Stacking of close-packed layers, with J₁, J₂, J₃, J₅, K and L

An infinite stack of close-packed layers has each layer in position A, B or C, unlike the one below. Let σᵢ = +1 if the step to layer i is A→B, B→C or C→A, and −1 otherwise. The energy is the sum over i of w = −J₁σᵢ₋₁σᵢ − J₂σᵢ₋₂σᵢ − J₃σᵢ₋₃σᵢ − J₅σᵢ₋₅σᵢ − Kσᵢ₋₄σᵢ₋₃σᵢ₋₁σᵢ − Lσᵢ₋₅σᵢ₋₄σᵢ₋₁σᵢ. Bound the least energy per layer, E₀, over all sequences, for (J₁, J₂, J₃, J₅, K, L) = (2, 2, −1, −2, −2, −1), (−1, −1, 1, 2, −1, −1) and (−1, −1, −2, −2, −2, −1).

Call a layer h if its two neighbours have the same position, and c otherwise. Then σ changes sign exactly at the h layers, so the letters fix every term. A sequence is a walk v → v′ on 16 states, the last four symbols, and w(x) is the cost of appending x. For any function u, u(v′) − u(v) telescopes, so E₀ ≥ min [w + u(v′) − u(v)] over all steps. Any cycle's mean cost is an upper bound, and the best u reaches the minimum mean cycle.

For (2, 2, −1, −2, −2, −1), no step is cheaper than appending c to hhhc, so E₀ ≥ −2 − 2 − 1 − 2 − 2 − 1 = −10. Howard's policy iteration chooses one step p from each state, at first the cheapest. It keeps the best cycle, reroutes the states that miss it, and solves u(v) = w − (cycle mean) + u(v′) along p. The next round takes the steps of least w + u(v′). The table gives each round's p, after rerouting, and its u.

v | w(c) | w(h) | p₁ | u₁ | p₂ | u₂
cccc | 2 | −2 | h | 0 | h | 0
ccch | 0 | 0 | c | −6/5 | h | −2
cchc | −4 | 4 | c | −22/5 | c | −2
cchh | 6 | −6 | h | −10 | h | −6
chcc | −6 | 6 | c | −18/5 | c | −2
chch | 0 | 0 | c | 4/5 | c | 4
chhc | −4 | 4 | c | −12/5 | c | 0
chhh | −2 | 2 | c | −36/5 | c | −4
hccc | −4 | 4 | c | −4/5 | c | 0
hcch | 2 | −2 | h | −44/5 | h | −4
hchc | −2 | 2 | c | −12/5 | c | 0
hchh | 0 | 0 | c | 4/5 | h | 0
hhcc | −4 | 4 | c | −8/5 | c | 0
hhch | −6 | 6 | c | −26/5 | c | −2
hhhc | −10 | 10 | c | −42/5 | c | −6
hhhh | 0 | 0 | c | −26/5 | c | −2

Gaps are relative to the full range of the energy per layer, from the minimum to the maximum mean cycle, 38/5.
Round 1: repeating (hcccc) = 10H gives E₀ ≤ −16/5. The worst step, ccch → cchh, gives E₀ ≥ −10 + 6/5 = −44/5, a gap of 74%.
Round 2: repeating (hhhcccc) = 14H gives E₀ ≤ −4. Take u = u₂. Then no excess Δ = w + u(v′) − u(v) + 4 is negative:

v | u | Δ(c) | Δ(h)
cccc | 0 | 6 | 0
ccch | −2 | 4 | 0
cchc | −2 | 0 | 14
cchh | −6 | 16 | 0
chcc | −2 | 0 | 8
chch | 4 | 0 | 0
chhc | 0 | 0 | 6
chhh | −4 | 0 | 8
hccc | 0 | 0 | 6
hcch | −4 | 8 | 0
hchc | 0 | 0 | 10
hchh | 0 | 4 | 0
hhcc | 0 | 0 | 4
hhch | −2 | 0 | 12
hhhc | −6 | 0 | 18
hhhh | −2 | 0 | 4

Δ vanishes along chhh → hhhc → hhcc → hccc → cccc → ccch → cchh → chhh, which repeats (cccchhh), the polytype 14H with layers ABCABCBCBACBAB, so E₀ = (3J₅ + 5K + 5L − J₁ − 3J₂ − J₃)/7 = −4. No other cycle ties. A cheapest fault, …(cccchhh) cchhh (cccchhh)…, pays 4 on hhcc → hcch. Now vary K alone. As E₀ is concave, certificates at the crossings and limits (not shown) prove the whole table.

a ground state | E₀ | range
(ccchhh) = 12H | K − 1 | K ≤ −11/2
(cccchhh) = 14H | (5K − 18)/7 | −11/2 ≤ K ≤ −9/8
(cccch) = 10H | (−18 − K)/5 | −9/8 ≤ K ≤ 2
(h) = 2H | −2 − K | K ≥ 2

For (−1, −1, 1, 2, −1, −1), no step is cheaper than appending h to cchc, so E₀ ≥ −1 − 1 − 1 − 2 − 1 − 1 = −7.

v | w(c) | w(h) | p₁ | u₁ | p₂ | u₂ | p₃ | u₃
cccc | 1 | −1 | h | 16/5 | h | 8/5 | h | 8/5
ccch | 5 | −5 | h | 2 | h | 2/5 | h | 2/5
cchc | 7 | −7 | h | −2/5 | h | −2/5 | h | −2/5
cchh | −1 | 1 | c | 24/5 | h | 16/5 | h | 16/5
chcc | 3 | −3 | h | 0 | h | 0 | h | 0
chch | −1 | 1 | h | 22/5 | h | 22/5 | h | 22/5
chhc | 1 | −1 | h | 18/5 | h | 18/5 | c | 2
chhh | 1 | −1 | h | 0 | h | 0 | h | 0
hccc | 3 | −3 | h | 6/5 | h | −2/5 | h | −2/5
hcch | −1 | 1 | c | 4/5 | c | 4/5 | c | 4/5
hchc | 1 | −1 | h | 28/5 | c | 16/5 | c | 16/5
hchh | 1 | −1 | h | 6/5 | h | 6/5 | h | 6/5
hhcc | −3 | 3 | c | 2/5 | c | −6/5 | c | −6/5
hhch | 1 | −1 | h | 12/5 | h | 12/5 | h | 12/5
hhhc | 3 | −3 | h | 8/5 | h | 8/5 | h | 8/5
hhhh | −5 | 5 | c | −6/5 | c | −6/5 | c | −6/5

Gaps are relative to the full range, 36/5.
Round 1: repeating (hchhh) = 15R gives E₀ ≤ −11/5. The worst step, hchc → chcc, gives E₀ ≥ 1 − 28/5 = −23/5, a gap of 33%.
Round 2: repeating (hchhh) = 15R gives E₀ ≤ −11/5. The worst step, chhc → hhcc, gives E₀ ≥ 1 − 6/5 − 18/5 = −19/5, a gap of 22%.
Round 3: repeating (hchhh) = 15R gives E₀ ≤ −11/5. Take u = u₃. Then no excess Δ = w + u(v′) − u(v) + 11/5 is negative:

v | u | Δ(c) | Δ(h)
cccc | 8/5 | 16/5 | 0
ccch | 2/5 | 32/5 | 0
cchc | −2/5 | 48/5 | 0
cchh | 16/5 | 0 | 0
chcc | 0 | 24/5 | 0
chch | 22/5 | 0 | 0
chhc | 2 | 0 | 8/5
chhh | 0 | 24/5 | 0
hccc | −2/5 | 36/5 | 0
hcch | 4/5 | 0 | 28/5
hchc | 16/5 | 0 | 12/5
hchh | 6/5 | 4 | 0
hhcc | −6/5 | 0 | 36/5
hhch | 12/5 | 4 | 0
hhhc | 8/5 | 12/5 | 0
hhhh | −6/5 | 0 | 36/5

Δ vanishes along cchh → chhc → hhcc → hccc → ccch → cchh, which repeats (ccchh), the polytype 5H with layers ABCAB, so E₀ = (3K − J₁ − J₂ − J₃ − 5J₅ − L)/5 = −11/5. The only other such cycles, (cchch) = 15R and (chhhh) = 15R, share no state with it or each other, so there is no residual entropy. Now vary J₂ alone.

a ground state | E₀ | range
(ch) = 4H | J₂ | J₂ ≤ −4
(cchch) = 15R | (3J₂ − 8)/5 | −4 ≤ J₂ ≤ −1
(ccchh) = 5H | (−12 − J₂)/5 | −1 ≤ J₂ ≤ 1/2
(ccchhhh) = 7H | (−16 − 3J₂)/7 | 1/2 ≤ J₂ ≤ 4
(c) = 3C | −J₂ | J₂ ≥ 4

For (−1, −1, −2, −2, −2, −1), no step is cheaper than appending h to cccc, so E₀ ≥ −1 − 1 − 2 − 2 − 2 − 1 = −9.

v | w(c) | w(h) | p₁ | u₁
cccc | 9 | −9 | h | −6/5
ccch | −1 | 1 | h | 22/5
cchc | 1 | −1 | c | 46/5
cchh | 7 | −7 | h | 0
chcc | 1 | −1 | h | 24/5
chch | −1 | 1 | h | 52/5
chhc | 1 | −1 | c | 36/5
chhh | −1 | 1 | c | 18/5
hccc | 3 | −3 | h | 24/5
hcch | 1 | −1 | h | 12/5
hchc | 3 | −3 | h | 54/5
hchh | 1 | −1 | h | 6
hhcc | 3 | −3 | h | 14/5
hhch | −7 | 7 | c | 36/5
hhhc | −5 | 5 | c | 6/5
hhhh | 1 | −1 | c | 28/5

Round 1: repeating (hcchh) = 10H gives E₀ ≤ −17/5. Take u = u₁. Then no excess Δ = w + u(v′) − u(v) + 17/5 is negative:

v | u | Δ(c) | Δ(h)
cccc | −6/5 | 62/5 | 0
ccch | 22/5 | 36/5 | 0
cchc | 46/5 | 0 | 18/5
cchh | 0 | 88/5 | 0
chcc | 24/5 | 22/5 | 0
chch | 52/5 | 14/5 | 0
chhc | 36/5 | 0 | 12/5
chhh | 18/5 | 0 | 32/5
hccc | 24/5 | 2/5 | 0
hcch | 12/5 | 56/5 | 0
hchc | 54/5 | 2/5 | 0
hchh | 6 | 28/5 | 0
hhcc | 14/5 | 42/5 | 0
hhch | 36/5 | 0 | 46/5
hhhc | 6/5 | 0 | 72/5
hhhh | 28/5 | 0 | 12/5

Δ vanishes along chhh → hhhc → hhcc → hcch → cchh → chhh, which repeats (cchhh), the polytype 10H with layers ABCACACBAB, so E₀ = (J₁ − J₂ + J₃ + 5J₅ + 3K − L)/5 = −17/5. No other cycle ties. A cheapest fault, …(cchhh) hcchhh (cchhh)…, pays 32/5 on chhh → hhhh. Now vary L alone.

a ground state | E₀ | range
(cccchhhh) = 24R | (2L − 1)/2 | L ≤ −13/4
(cccchhh) = 14H | (5L − 10)/7 | −13/4 ≤ L ≤ −19/8
(cchhh) = 10H | (−18 − L)/5 | −19/8 ≤ L ≤ 3/4
(ch) = 4H | −3 − L | L ≥ 3/4